Rotational levels of ¹³³Cs¹⁹⁷Au up to J = 80

For the ¹Σ⁺ state of ¹³³Cs¹⁹⁷Au, let ρ = r/(3.165 Å) > 0 be the scaled bond length and z = 1 − 1/ρ. At rotational quantum number J, in cm⁻¹,

H_J = 0.02121(−d²/dρ² + J(J + 1)/ρ²) + V, V = 95800z² − 70000z³ − 9000z⁴ − 248000z⁵ + 3500000z⁶.

The constant B = 0.02121 belongs to the reduced mass 79.358 u. V was fitted to CCSD(T)/def2-TZVPP energies from 2.85 to 3.64 Å (rms error 0.4 cm⁻¹ about its unrounded minimum) and made to keep a single well outside that range; the rounded numbers define H_J.

Bound the lowest eigenvalue E(J) for J ≤ 80, and the rotational constant B₀ = 0.02121⟨1/ρ²⟩ of the J = 0 state. All claims are about this model, not about experiment.

Bounds, including the coefficients of linear ones, the range of B₀'s percentage change and any figure marked "at least", are rounded outwards (lower ones down, upper ones up). Gaps and percentages come from the printed numbers.

By Sturm's theorem V ≥ 85100(z − 9×10⁻⁵)² − 0.007 for all z < 1. The right side is Kratzer's potential, 85100/ρ² − 170184.7/ρ + 85084.68. Its 1/ρ² term joins the centrifugal one, leaving a Coulomb problem at any J. With g = 85100/0.02121 = 4012258.37 and n = ½ + √(g + (J + ½)²),

E(J) ≥ 85100·0.99991²·(1 − g/n²) − 0.007.

At J = 0, n = 2003.562310 and E ≥ 42.45; at J = 80, n = 2005.179181 and E ≥ 179.55. The curve 85000z², also under V and with its own g = 4007543.61, gives a lower bound β on the next level when n is raised by 1.

Trial functions ρ^p exp(−bρ) have rational moments. For J = 0 take p = 2125.55 and b = 2124, so that (4251.1 − k)⟨zᵏ⁺¹⟩ = (3.1 − 2k)⟨zᵏ⟩ + k⟨zᵏ⁻¹⟩ and ⟨z⟩ = 0.000729, ⟨z²⟩ = 0.0002354773, ⟨z³⟩ = 2.934×10⁻⁷, ⟨z⁴⟩ = 1.66×10⁻⁷, ⟨z⁵⟩ = 8.47×10⁻¹¹ and ⟨z⁶⟩ = 1.95×10⁻¹⁰. The kinetic energy is 0.02121·2124²/4250.1 = 22.51389 and ⟨V⟩ = 22.55873 − 0.02054 − 0.00149 − 0.00002 + 0.00068. The sum ε, rounded up below, is an upper bound, and with the variance σ² Temple's lower bound is ε − σ²/(β − ε).

J | Kratzer's bound | p | b | ε | σ² | β | Temple's bound
0 | 42.45 | 2125.55 | 2124 | 45.0513 | 0.390 | 127.24 | 45.0465
20 | 51.35 | 2125.75 | 2124 | 53.9478 | 0.390 | 136.12 | 53.9429
40 | 77.19 | 2125.3 | 2123 | 79.7805 | 0.390 | 161.93 | 79.7757
60 | 119.94 | 2123.3 | 2120 | 122.5221 | 0.394 | 204.62 | 122.5172
80 | 179.55 | 2124.6 | 2120 | 182.1270 | 0.387 | 264.15 | 182.1222

At J = 80 the gap between the bounds, relative to the rotational energy 137.1, is 1.9% with Kratzer's curve (200 ms) and 0.0035% with Temple's (70 ms, given β). Mixing in the powers ρ^(p−2) to ρ^(p+2) gives [182.1255322, 182.1255327], or 3.6×10⁻⁷% (3 ms, given β, p and b), and with ρ^(p−4) to ρ^(p+4) the gap is 7.3×10⁻⁸% (6 ms). Those nine functions give 45.0498113 ≤ E(0) ≤ 45.0498114, 53.9462868 ≤ E(20) ≤ 53.9462869, 79.7790427 ≤ E(40) ≤ 79.7790428, 122.5206108 ≤ E(60) ≤ 122.5206109 and 182.1255325 ≤ E(80) ≤ 182.1255326.

H_J is linear in λ = J(J + 1), so E is a minimum of linear functions and concave in λ. It lies above the chord from λ = 0 to 6480, and below the line given by the J = 0 trial function, whose ⟨1/ρ²⟩ is 4248²/(4251.1·4250.1). For all 81 values of J at once,

45.0498 + 0.0211536λ ≤ E(J) ≤ 45.0513 + 0.0211841λ.

At J = 40 (λ = 1640) this reads 79.741704 ≤ E ≤ 79.793224. The chord loses 0.037 there, against 2.6 for Kratzer's curve.

B₀ is the slope at λ = 0, so it lies between the slopes of the chords on either side. The operator is just as well defined for the unphysical λ = ±¼. Thirteen functions give E ≥ 45.04451533814 at λ = −¼, E ≤ 45.04981135224 at 0 and E ≥ 45.05510736574 at ¼, so 0.0211840540 ≤ B₀ ≤ 0.0211840564. Zero-point motion thus changes the rotational constant of ¹³³Cs¹⁹⁷Au by −0.1224% to −0.1223%. Dunham's first-order estimate, with ω = 2√(0.02121·95800) and a₁ = −70000/95800 − 2, is B + 3B²(1 + a₁)/ω = 0.0211840917, too high by at least 3.5×10⁻⁸.

Concavity also makes the rigid rotor E(0) + B₀λ an upper bound. Its certified excess, beside the usual centrifugal estimate (0.02121²/95800)λ², is:

J | excess | estimate
20 | [0.0008270, 0.0008283] | 0.0008283510
40 | [0.0126170, 0.0126212] | 0.01263001
60 | [0.0628380, 0.0628471] | 0.0629040
80 | [0.196948, 0.196965] | 0.197181

At J = 80 the estimate is too high by at least 0.00021.

Gaps and ratios use the printed bounds unless stated. Intermediate decimals and uncertified values are each rounded from full precision.